Anticommuting sets for a compass model in a field on the complete bipartite graph of 2 + 4 sites

Each site has a spin ½ with Pauli matrices X, Y, Z, and a string is a product of these. Enclose the lowest eigenvalue E₀ of
  (a) H = −2X₁X₃ − 2Y₁Y₄ − 2X₁X₅ − 2Z₁Z₆ − 2Z₂Z₃ − 2X₂X₄ − 2Z₂Z₅ − 2Y₂Y₆ − Y₁ − Y₂ − Y₃ − Y₄ − Y₅ − Y₆
  (b) H = 4X₁X₃ + 4Z₁Z₄ + Z₁Z₅ + Y₁Y₆ + Z₂Z₃ + X₂X₄ + 4Y₂Y₅ + 4Z₂Z₆ − Y₁ − Y₂ − Y₃ − Y₄ − Y₅ − Y₆

Bounds are rounded outwards (lower ones down, upper ones up). Percentages come from the rounded numbers as printed.

(a) Giving each term its own lowest eigenvalue, E₀ ≥ −22. These terms anticommute:
  X₁X₃ with Y₁Y₄, Z₁Z₆, Z₂Z₃, Y₁, Y₃
  Y₁Y₄ with X₁X₅, Z₁Z₆, X₂X₄
  X₁X₅ with Z₁Z₆, Z₂Z₅, Y₁, Y₅
  Z₁Z₆ with Y₂Y₆, Y₁, Y₆
  Z₂Z₃ with X₂X₄, Y₂Y₆, Y₂, Y₃
  X₂X₄ with Z₂Z₅, Y₂Y₆, Y₂, Y₄
  Z₂Z₅ with Y₂Y₆, Y₂, Y₅
A sum Σ aP of mutually anticommuting strings squares to Σ a², so it is at least −√(Σ a²). Splitting the terms into such groups,
  −2X₁X₃ − 2Z₂Z₃ − Y₃ ≥ −√(4 + 4 + 1) = −3
  −2X₂X₄ − 2Z₂Z₅ − 2Y₂Y₆ ≥ −√(4 + 4 + 4) = −2√3
  −2Y₁Y₄ − 2X₁X₅ − 2Z₁Z₆ ≥ −√(4 + 4 + 4) = −2√3
  −Y₁ − Y₂ − Y₄ − Y₅ − Y₆ ≥ −5 (term by term)
and E₀ ≥ −8 − 4√3 ≥ −14.9283.

Putting a = ⟨P⟩ gives Σ⟨P⟩² ≤ 1 on any such set. These inequalities can be added with weights, even where the sets overlap. The weighted sets
  3 × {X₁X₃, Z₂Z₃, Y₃}
  3 × {Z₂Z₃, X₂X₄, Y₂}
  2 × {X₂X₄, Y₄}
  3 × {X₁X₅, Z₂Z₅, Y₅}
  4 × {X₁X₃, Y₁Y₄, Z₁Z₆}
  1 × {Y₁Y₄, X₁X₅, Z₁Z₆}
  3 × {X₁X₅, Z₁Z₆, Y₁}
  2 × {Z₁Z₆, Y₆}
  1 × {Z₂Z₃, X₂X₄, Y₂Y₆}
  4 × {X₂X₄, Z₂Z₅, Y₂Y₆}
add up to 7⟨X₁X₃⟩² + 5⟨Y₁Y₄⟩² + 7⟨X₁X₅⟩² + 10⟨Z₁Z₆⟩² + 7⟨Z₂Z₃⟩² + 10⟨X₂X₄⟩² + 7⟨Z₂Z₅⟩² + 5⟨Y₂Y₆⟩² + 3⟨Y₁⟩² + 3⟨Y₂⟩² + 3⟨Y₃⟩² + 2⟨Y₄⟩² + 3⟨Y₅⟩² + 2⟨Y₆⟩² ≤ 26. By Cauchy–Schwarz, with each squared coupling divided by its coefficient in that sum,
  ⟨H⟩² ≤ 26·(4/7 + 4/5 + 4/7 + 4/10 + 4/7 + 4/10 + 4/7 + 4/5 + 1/3 + 1/3 + 1/3 + 1/2 + 1/3 + 1/2) = 19162/105,
so E₀ ≥ −13.5091.

For an upper bound, start from the state with Y₁ = Y₂ = Y₃ = Y₄ = Y₅ = Y₆ = 1. With c = cos θ and s = sin θ, U = exp(iθG/2) has U†PU = cP + i·sPG if P anticommutes with G. Apply U in turn for
  G = Z₁X₃, c₁ = 15/17, s₁ = 8/17
  G = X₁Z₅, c₂ = 15/17, s₂ = 8/17
  G = X₂Z₃, c₃ = 12/13, s₃ = −5/13
  G = Z₂X₅, c₄ = 12/13, s₄ = −5/13
Only products of the fixed strings have nonzero means in the starting state, so ⟨X₁X₃⟩ = s₁c₃ = 96/221, ⟨Y₁Y₄⟩ = ⟨Y₁⟩ = c₁c₂ = 225/289, ⟨X₁X₅⟩ = s₂ = 8/17, ⟨Z₁Z₆⟩ = ⟨X₂X₄⟩ = 0, ⟨Z₂Z₃⟩ = −s₃ = 5/13, ⟨Z₂Z₅⟩ = −c₂s₄ = 75/221, ⟨Y₂Y₆⟩ = ⟨Y₂⟩ = c₃c₄ = 144/169, ⟨Y₃⟩ = c₁c₃ = 180/221, ⟨Y₄⟩ = ⟨Y₆⟩ = 1, ⟨Y₅⟩ = c₂c₄ = 180/221. This gives ⟨H⟩ = −2·(96/221) − 2·(225/289) − 2·(8/17) − 2·(5/13) − 2·(75/221) − 2·(144/169) − 225/289 − 144/169 − 180/221 − 1 − 180/221 − 1 ≤ −11.7787.

Hence −13.5091 ≤ E₀ ≤ −11.7787, a gap of 15% of the trial energy's depth below the spectrum's mean (at 0). Numerically (uncertified) E₀ ≈ −12.4518, so the lower bound has 61% of the slack. In the numerical ground state the sets have Σ⟨P⟩² ≈ 0.98, 0.83, 0.98, 0.98, 0.80, 0.80, 0.83, 0.98, 0.80, 0.80. Equality in the bound would need, among other things, ⟨X₁X₃⟩ ≈ 0.55, ⟨X₁X₅⟩ ≈ 0.55 and ⟨Z₂Z₃⟩ ≈ 0.55, where that state has 0.41, 0.41 and 0.41.

(b) Term by term, E₀ ≥ −26. These terms anticommute:
  X₁X₃ with Z₁Z₄, Z₁Z₅, Y₁Y₆, Z₂Z₃, Y₁, Y₃
  Z₁Z₄ with Y₁Y₆, X₂X₄, Y₁, Y₄
  Z₁Z₅ with Y₁Y₆, Y₂Y₅, Y₁, Y₅
  Y₁Y₆ with Z₂Z₆
  Z₂Z₃ with X₂X₄, Y₂Y₅, Y₂, Y₃
  X₂X₄ with Y₂Y₅, Z₂Z₆, Y₂, Y₄
  Y₂Y₅ with Z₂Z₆
  Z₂Z₆ with Y₂, Y₆
Grouping the terms,
  4X₁X₃ + 4Z₁Z₄ + Y₁Y₆ ≥ −√(16 + 16 + 1) = −√33
  Z₂Z₃ − Y₃ ≥ −√(1 + 1) = −√2
  X₂X₄ + 4Y₂Y₅ + 4Z₂Z₆ ≥ −√(1 + 16 + 16) = −√33
  Z₁Z₅ − Y₅ ≥ −√(1 + 1) = −√2
  −Y₁ − Y₂ − Y₄ − Y₆ ≥ −4 (term by term)
and E₀ ≥ −4 − 2√2 − 2√33 ≥ −18.3176.

The weighted sets
  3 × {X₁X₃, Z₂Z₃, Y₃}
  4 × {X₁X₃, Z₁Z₄, Y₁}
  2 × {Z₁Z₄, X₂X₄, Y₄}
  2 × {Z₁Z₅, Y₅}
  1 × {Z₁Z₅, Y₂Y₅}
  7 × {X₂X₄, Y₂Y₅, Z₂Z₆}
  2 × {X₂X₄, Z₂Z₆, Y₂}
  2 × {Z₂Z₆, Y₆}
  4 × {X₁X₃, Z₁Z₄, Y₁Y₆}
add up to 11⟨X₁X₃⟩² + 10⟨Z₁Z₄⟩² + 3⟨Z₁Z₅⟩² + 4⟨Y₁Y₆⟩² + 3⟨Z₂Z₃⟩² + 11⟨X₂X₄⟩² + 8⟨Y₂Y₅⟩² + 11⟨Z₂Z₆⟩² + 4⟨Y₁⟩² + 2⟨Y₂⟩² + 3⟨Y₃⟩² + 2⟨Y₄⟩² + 2⟨Y₅⟩² + 2⟨Y₆⟩² ≤ 27. By Cauchy–Schwarz,
  ⟨H⟩² ≤ 27·(16/11 + 16/10 + 1/3 + 1/4 + 1/3 + 1/11 + 16/8 + 16/11 + 1/4 + 1/2 + 1/3 + 1/2 + 1/2 + 1/2) = 2727/10,
so E₀ ≥ −16.5137.

For an upper bound, take these blocks side by side (unnormalized, with Z = 1 on ↑):
  |↑↑↑⟩ + 4i|↑↑↓⟩ + i|↑↓↑⟩ − 7|↑↓↓⟩ − i|↓↑↑⟩ + 2|↓↑↓⟩ − 2|↓↓↑⟩ − 2i|↓↓↓⟩ on sites 1, 3 and 4, with ⟨Y₁⟩ = 7/40, ⟨Z₁⟩ = 27/40, ⟨Y₃⟩ = 23/40, ⟨Z₃⟩ = −9/20, ⟨X₄⟩ = 0, ⟨Y₄⟩ = 17/40, ⟨X₁X₃⟩ = −5/8, ⟨Z₁Z₄⟩ = −3/4
  |↑↑↑⟩ + 2i|↑↑↓⟩ + i|↑↓↑⟩ − 7|↑↓↓⟩ − 2i|↓↑↑⟩ + 2|↓↑↓⟩ + 2|↓↓↑⟩ + i|↓↓↓⟩ on sites 2, 5 and 6, with ⟨X₂⟩ = 0, ⟨Y₂⟩ = −15/34, ⟨Z₂⟩ = ⟨Y₅⟩ = 21/34, ⟨Z₅⟩ = −21/34, ⟨Y₆⟩ = 15/34, ⟨Y₂Y₅⟩ = −10/17, ⟨Z₂Z₆⟩ = −27/34
A term's mean is the product of its parts' means in the blocks. This gives ⟨H⟩ = 4·(−5/8) + 4·(−3/4) + (27/40)·(−21/34) + (7/40)·(15/34) + (21/34)·(−9/20) + 4·(−10/17) + 4·(−27/34) − 7/40 + 15/34 − 23/40 − 17/40 − 21/34 − 15/34 = −9139/680 ≤ −13.4397.

Hence −16.5137 ≤ E₀ ≤ −13.4397, a gap of 23% of the trial energy's depth below the spectrum's mean (at 0). Numerically E₀ ≈ −13.8925, so the lower bound has 85% of the slack. In the ground state the sets have Σ⟨P⟩² ≈ 0.84, 0.94, 0.83, 0.64, 0.59, 0.96, 0.73, 0.85, 0.96. Equality in the bound would need, among other things, ⟨Y₂⟩ ≈ 0.82, ⟨Y₂Y₅⟩ ≈ −0.82 and ⟨Y₁⟩ ≈ 0.41, where that state has −0.40, −0.63 and −0.04.